Which of these steps are valid? Checking proposed lower bounds for the ³P energy of Cl¹³⁺

In Cl¹³⁺, N = 4 electrons move around a fixed nucleus of charge Z = 17. In atomic units their nonrelativistic Hamiltonian is H = Σ h_i + Σ 1/r_ij, with h = −½∇² − Z/r and the second sum over the 6 pairs. We bound E, the lowest energy with total spin S = 1, orbital angular momentum L = 1 and even parity, in the continuum and not just in a basis set. H conserves those and the z components of S and L, so we fix them all. States and levels of H always mean those of this sector. Working is shown rounded, but the final bounds have been verified in interval arithmetic from the exact integrals. Bounds on E are rounded outwards, and other bounds may be too. Some working uses unrounded values, so its last digits may not match, and a number printed as zero may only be small.

Shells and pairs
The levels of h are −Z²/2n², which is −144.5 for the K shell (1s) and −36.125 for the L shell (2s and 2p). Call everything orthogonal to them external, or X. There h ≥ −Z²/18 = −16.06. The lowest occupation of the shells is K²L², with a one-electron energy of −(5/4)Z² = −361.25. Its only ³P term comes from the configuration 1s² 2p². Call it Φ. Here are the hydrogenic pair states, with the mean number of pairs that Φ has in each.
pair | number | ⟨r₁₂⟩ | ⟨1/r₁₂⟩
1s² ¹S | 1 | 0.1287 | 10.62
1s2s ¹S | 0 | 0.3630 | 3.941
1s2s ³S | 0 | 0.3683 | 3.195
1s2p ¹P° | 1 | 0.3005 | 4.418
1s2p ³P° | 3 | 0.3166 | 3.837
2p² ³P | 1 | 0.4246 | 2.789

The upper bound
Summed over the pairs, the repulsion is 10.62 + 4.418 + 3·3.837 + 2.789 = 29.34, so the hydrogenic state has the energy −331.91. With Z − q in place of Z in its orbitals, it has −(5/4)(Z² − q²) + 1.726(Z − q). That is least at q = 0.690, and gives E ≤ −332.50. Hydrogenic orbitals with the separate charges 16.6 for 1s and 15 for 2p give E ≤ −333.01.

A valid lower bound to start from
Bazley's inequality says that 1/r₁₂ ≥ Π(Π r₁₂ Π)⁻¹Π for any projector Π on pair states. For each pair we may choose Π according to where the other electrons are, since that commutes with everything that acts on the pair. Take Π to project on the KK, KL or LL pair states, whichever makes the number of K electrons 2. The resulting Hamiltonian conserves the occupation of the shells. With two K electrons, each pair within the K and L shells keeps a repulsion of 1/⟨r₁₂⟩. All other pairs keep nothing.

Φ keeps a repulsion of 7.771 + 3.328 + 3·3.159 + 2.355 = 22.93, which gives an energy of −338.32. Each other occupation that occurs in the sector has a floor under its energy.
occupation | one-electron energy ≥ | lowest term | repulsion kept | floor
K²LX | −341.18 | 1s² 2s ²S | 13.22 | −327.96
K²X² | −321.11 | 1s² ¹S | 7.77 | −313.34
Of the remaining occupations that symmetry doesn't rule out, KL³ has the lowest floor, −252.88.
So −338.32 ≤ E ≤ −333.01. Here, as exercises, are some proposals for other steps that a proof might take. We set them knowing the answers, and any of them may be wrong on purpose. An operator inequality has to hold in every state, so one test function can refute it, but only an argument can confirm it.

Proposal 1
Turn a pair term into a one-electron term. If there are n L electrons, the number of pairs among them is at least 2n − 2.
Check: There are n(n − 1)/2 pairs. In Φ that is 1, against 2. Completing the square for any real n would need the constant 2.5²/2 = 3.125. But n is a whole number, and 2n − n(n − 1)/2 is then at most 3, which it reaches at n = 2. So the step is false.

Proposal 2
Replace the repulsion by a simpler function, with 1/r₁₂ ≥ 4.1 − 13r₁₂².
Check: The function 1/r + 13r² is least where r³ = 1/(2·13), or r = 0.338, and there it is 3/2r = 4.44. That has to be at least 4.1, so the step is valid. Summed over the pairs of Φ, the right side has the mean 6·4.1 − 13·0.693 = 15.6, against the 22.9 that Bazley's inequality keeps.

Proposal 3
Keep part of the repulsion in all the other pair states too. With ψ = 2p² ³P, V = 1/r₁₂ and Q = 1 − |ψ⟩⟨ψ|, use V ≥ 1.54|ψ⟩⟨ψ| + 0.6QVQ.
Check: Bazley's loss Δ = 2.789 − 1/0.4246 = 0.434 is a Schur complement: it is what the coupling QVψ costs when all of QVQ is there to resist it. With only 0.4 of QVQ left, the cost is Δ/0.4 = 1.09, and it is reached by f = [1 + c(r₁₂ − ⟨r₁₂⟩)]ψ with c = 1/(0.4⟨r₁₂⟩) = 5.89. So ψ can keep up to 1.704, and the step is valid.

Proposal 4
Sharpen Bazley's inequality for the KL and LL pairs of Φ, by letting a pair that leaves its shells attract with strength κ = 4.5. Those pairs now lose Δ = 3.56 of their repulsion, and the parts of ψ/r₁₂ that leave their shells have a total squared norm of σ² = 26.7. The Schur complement cuts the loss to 1/(1/Δ + κ/σ²) = 2.23. Since −327.96 − κ is still high enough, E ≥ −336.99.
Check: The inequality for each pair is right. But a state pays κ once for every pair whose removal leaves the same shells as removing one of those pairs from K²L². The lowest floor after paying is that of K²LX, which has three such pairs, and falls to −327.96 − 3·4.5 = −341.46. So the step is unproved, and that floor is all that it gives.

Proposal 5
Suppose that an outer electron feels the screening potential 3/(r + 0.088). Make its levels exactly solvable, with 3/(r + 0.088) ≥ 1.2/r − 0.037/r².
Check: Multiplied by r²(r + 0.088), this says that 1.80r² − 0.0686r + 0.00326 ≥ 0. That needs 0.0686 to be at most 2√(1.80·0.00326) = 0.153. So the step is valid. The last term lowers (l + ½)² by 0.074, to 2.18 for l = 1. So the 2p level is at least −(17 − 1.2)²/2(0.5 + √2.18)², or −32.0.

Proposal 6
Let the pair state ψ = 1s2p ³P° keep more, at the price of an attraction in every other pair state: 1/r₁₂ ≥ 3.66|ψ⟩⟨ψ| − κ(1 − |ψ⟩⟨ψ|), with κ = 20.
Check: This gives up 3.837 − 3.66 = 0.177 in ψ. Test it on f = [1 + c(r₁₂ − ⟨r₁₂⟩)]ψ, which keeps the electrons further apart and has ⟨ψ|f⟩ = 1. With u = ⟨r₁₂⟩⟨1/r₁₂⟩ − 1 = 0.215, its repulsion is ⟨1/r₁₂⟩ − 2cu + c²u⟨r₁₂⟩, and its weight outside ψ is c² times the variance of r₁₂, which is 0.0178. At the worst c, 0.506, we find that ψ must give up at least 0.215²/(0.215·0.317 + 20·0.0178) = 0.109. The step passes that test, but a test is no proof. For a sufficient condition, the Schur complement shows that it is enough to give up 1/(1/Δ + κ/σ²), where Δ = ⟨1/r₁₂⟩ − 1/⟨r₁₂⟩ = 0.678 and σ² = 4.04 is the variance of 1/r₁₂. That comes to 0.156, so the step is valid.